Density-matrix bounds for triplet TiF⁺ as its bond stretches, (8e, 9o)

The bond length is set to r = 1.5, 1.71, 2.1, 2.5, 2.9, 3.4 and 4.3 Å. At each point H is the Coulomb Hamiltonian of 8 electrons in the 9 natural orbitals of a ³A₁ CASSCF/cc-pVDZ solution, with 11 inner orbitals (7 a₁, 2 b₁, 2 b₂) kept full. This finite model is defined by its integrals in double precision, and its lower bounds say nothing about the continuum.

Orbitals at 1.71 Å (C2v labels; main atomic weights; outer means beyond the valence shells):
1 (a₁): σ on F; F 2p 83%, Ti 3d 10%
2 (b₁), 3 (b₂): F 2pπ
4 (a₁): σ on Ti; Ti 3d 74%, Ti 4s 19%
5 (a₁): Ti 3dδ
6 (b₁), 7 (b₂): outer F pπ
8 (a₁): partly outer F pσ
9 (a₂): outer F dδ

E(r) is H's lowest triplet eigenvalue, in millihartree (mEh) from −947.673 hartree. The correlation energy will mean its depth below Φ, the high-spin determinant of these orbitals with most weight in that state. How do the lower bounds hold up along this path, and what do they prove about its shape?

Energy bounds are rounded outwards (lower ones down, upper ones up). The gaps and percentages that follow come from the printed numbers.

⟨H⟩ is linear in the one- and two-electron density matrices (the moments), so its minimum under conditions that every state obeys is a lower bound, here certified in interval arithmetic. The minimizing moments are called the optimum. With annihilators a, occupations n = a†a and their total N, ⟨B†B⟩ ≥ 0 for any linear combination B of monomials aa (D), a†a† (Q) or a†a (G). For aaa (T1) or a†aa (T2), the three-electron terms cancel in ⟨B†B + BB†⟩ ≥ 0. T2′ is ⟨B†B + CC†⟩ ≥ 0, where C is of type a†aa and B adds single annihilators to it. The moments are averaged over the triplet (Ψ's below, too), and obey the sum rules ⟨S²⟩ = 2 and ⟨X(N − 8)⟩ = 0 for X = 1 or a†a.

Full CI gives the trial state Ψ (³A₁), which is numerically exact, so the gaps below are the lower bounds' own slack.
r | natural occupations | weight of Φ | correlation energy | E ≤
1.5 Å | 1.98 1.98 1.98 1.00 1.00 0.02 0.02 0.02 0.00 | 0.96 | 115 | −48.605
1.71 Å | 1.98 1.98 1.98 1.00 1.00 0.02 0.02 0.02 0.00 | 0.97 | 110 | −110.218
2.1 Å | 1.98 1.98 1.97 1.00 1.00 0.03 0.02 0.02 0.00 | 0.96 | 113 | −97.764
2.5 Å | 1.98 1.98 1.97 1.00 1.00 0.03 0.02 0.02 0.00 | 0.96 | 116 | −35.621
2.9 Å | 1.98 1.98 1.94 1.00 1.00 0.06 0.02 0.02 0.00 | 0.95 | 121 | 25.313
3.4 Å | 1.99 1.99 1.28 1.00 1.00 0.72 0.01 0.01 0.00 | 0.53 | 216 | 52.184
4.3 Å | 1.99 1.99 1.06 1.00 1.00 0.94 0.01 0.01 0.00 | 0.36 | 280 | 55.680
At 3.4 Å and 4.3 Å, Φ is a poor reference. It may lie well above the Hartree–Fock determinant, which would make the relative gaps there look smaller.

Lower bounds, with each gap as a share of the correlation energy:
r | DQ | DQG | DQG+T1 | DQG+T1+T2′
1.5 Å | −966 (798%) | −57.36 (7.6%) | −52.66 (3.5%) | −49.026 (0.37%)
1.71 Å | −1210 (1000%) | −117.75 (6.8%) | −113.93 (3.4%) | −110.562 (0.31%)
2.1 Å | −1429 (1178%) | −103.80 (5.3%) | −101.04 (2.9%) | −98.108 (0.30%)
2.5 Å | −1513 (1274%) | −42.82 (6.2%) | −39.16 (3.1%) | −36.010 (0.34%)
2.9 Å | −1596 (1340%) | 15.67 (8.0%) | 21.18 (3.4%) | 24.747 (0.47%)
3.4 Å | −1816 (865%) | 43.73 (3.9%) | 49.15 (1.4%) | 51.830 (0.16%)
4.3 Å | −2002 (735%) | 51.90 (1.4%) | 53.49 (0.78%) | 55.551 (0.046%)
mean seconds | 0.1 | 0.2 | 0.5 | 3.8

Next is the DQG optimum, uncertified. An eigenvalue is the least value of a condition's mean square over B with coefficients of norm 1 (– if above −10⁻⁵).
r | DQG gap | largest difference from Ψ's occupations | T1 eigenvalue | T2 eigenvalue | gap closed by T1
1.5 Å | 8.755 | 0.0042 | −0.0065 | −0.0092 | 54%
1.71 Å | 7.532 | 0.0044 | −0.0063 | −0.0090 | 51%
2.1 Å | 6.036 | 0.0078 | −0.0087 | −0.015 | 46%
2.5 Å | 7.199 | 0.012 | −0.0077 | −0.019 | 51%
2.9 Å | 9.643 | 0.028 | −0.017 | −0.029 | 57%
3.4 Å | 8.454 | 0.10 | −0.066 | −0.098 | 64%
4.3 Å | 3.78 | 0.054 | −0.098 | −0.15 | 42%

At 1.71 Å, Ψ has the leading weights |222110000⟩ 0.966, |211111100⟩ 0.0071, |112111010⟩ 0.0059 (digits are occupations of that point's natural orbitals, in order). The DQG optimum violates T1, for example on orbitals 5 [Ti 3dδ] and 6 [outer F pπ]. For B = a₆↑a₅↓a₅↑ (braces are anticommutators), {B†, B} = n₅↑n₅↓n₆↑ + (1−n₅↑)(1−n₅↓)(1−n₆↑) = 1 − n₅↑ − n₅↓ − n₆↑ + n₅↑n₅↓ + n₅↑n₆↑ + n₅↓n₆↑ has the rounded mean 0.000 in Ψ, but −0.003 in that optimum. Alone, this inequality gives E ≥ −117.73, closing 0.3% of the gap.

That optimum also violates T2, for example on orbitals 2 [F 2pπ] and 5 [Ti 3dδ]. For B = a†₂↓a₅↓a₅↑, {B†, B} = (1−n₂↓)n₅↑n₅↓ + n₂↓(1−n₅↑)(1−n₅↓) = n₂↓ − n₂↓n₅↑ − n₂↓n₅↓ + n₅↑n₅↓ has the rounded mean 0.000 in Ψ, but −0.003 in that optimum. Alone, this inequality gains next to nothing.

At 2.9 Å, where the DQG gap is largest in mEh, Ψ has the leading weights |222110000⟩ 0.950, |220112000⟩ 0.021, |121111100⟩ 0.0075. The DQG optimum violates T1, for example on orbitals 3 [σ], 4 [Ti 3dσ] and 6 [partly outer σ]. For B = a₆↓a₄↑a₃↑, {B†, B} = n₃↑n₄↑n₆↓ + (1−n₃↑)(1−n₄↑)(1−n₆↓) = 1 − n₃↑ − n₄↑ − n₆↓ + n₃↑n₄↑ + n₃↑n₆↓ + n₄↑n₆↓ has the mean 0.008 in Ψ, but −0.008 in that optimum. Alone, this inequality gains next to nothing.

That optimum also violates T2, for example on orbitals 3 [σ] and 4 [Ti 3dσ]. For B = a†₃↓a₄↑a₃↑, {B†, B} = n₃↑(1−n₃↓)n₄↑ + (1−n₃↑)n₃↓(1−n₄↑) = n₃↓ − n₃↑n₃↓ + n₃↑n₄↑ − n₃↓n₄↑ has the mean 0.008 in Ψ, but −0.009 in that optimum. Alone, this inequality gains next to nothing.

At 4.3 Å, Ψ has the leading weights |222110000⟩ 0.362, |221111000⟩ 0.321, |220112000⟩ 0.305. The DQG optimum violates T1, for example on orbitals 3 [σ], 5 [Ti 3dσ] and 6 [σ*]. Take B₁ = a₆↓a₆↑a₅↑ and B₂ = a₆↑a₅↓a₃↑.
rounded mean of | Ψ | DQG
{B₁†, B₁} = n₅↑n₆↑n₆↓ + (1−n₅↑)(1−n₆↑)(1−n₆↓) = 1 − n₅↑ − n₆↑ − n₆↓ + n₅↑n₆↑ + n₅↑n₆↓ + n₆↑n₆↓ | 0.337 | 0.483
{B₂†, B₂} = n₃↑n₅↓n₆↑ + (1−n₃↑)(1−n₅↓)(1−n₆↑) | 0.162 | 0.035
{B₁†, B₂} = −[n₆↑ + (1−n₆↑)]a†₅↑a†₆↓a₅↓a₃↑ = −a†₅↑a†₆↓a₅↓a₃↑ | 0.221 | 0.188
In the last column the cross term's size exceeds the Cauchy–Schwarz limit √(0.483×0.035) = 0.130. For B = B₁ − 2B₂, ⟨B†B + BB†⟩ = 0.483 + 4×0.035 − 4×0.188 = −0.129, against 0.101 in Ψ. Alone, this 2×2 block, the better of two tried, gives E ≥ 52.00, closing 2.6% of the gap.

One point's lower bound and another's upper bound enclose E(4.3 Å) − E(1.71 Å), which the trial energies put at 165.898.
conditions | at least | at most | width over that
DQG | 51.90 − (−110.218) = 162.118 | 55.680 − (−117.75) = 173.43 | 6.8%
DQG+T1 | 53.49 − (−110.218) = 163.708 | 55.680 − (−113.93) = 169.61 | 3.6%
DQG+T1+T2′ | 55.551 − (−110.218) = 165.769 | 55.680 − (−110.562) = 166.242 | 0.29%
DQG proves that 1.71 Å is the lowest of these points in this orbital space, whereas DQ cannot rule out 1.5 Å, 2.1 Å, 2.5 Å, 2.9 Å, 3.4 Å or 4.3 Å.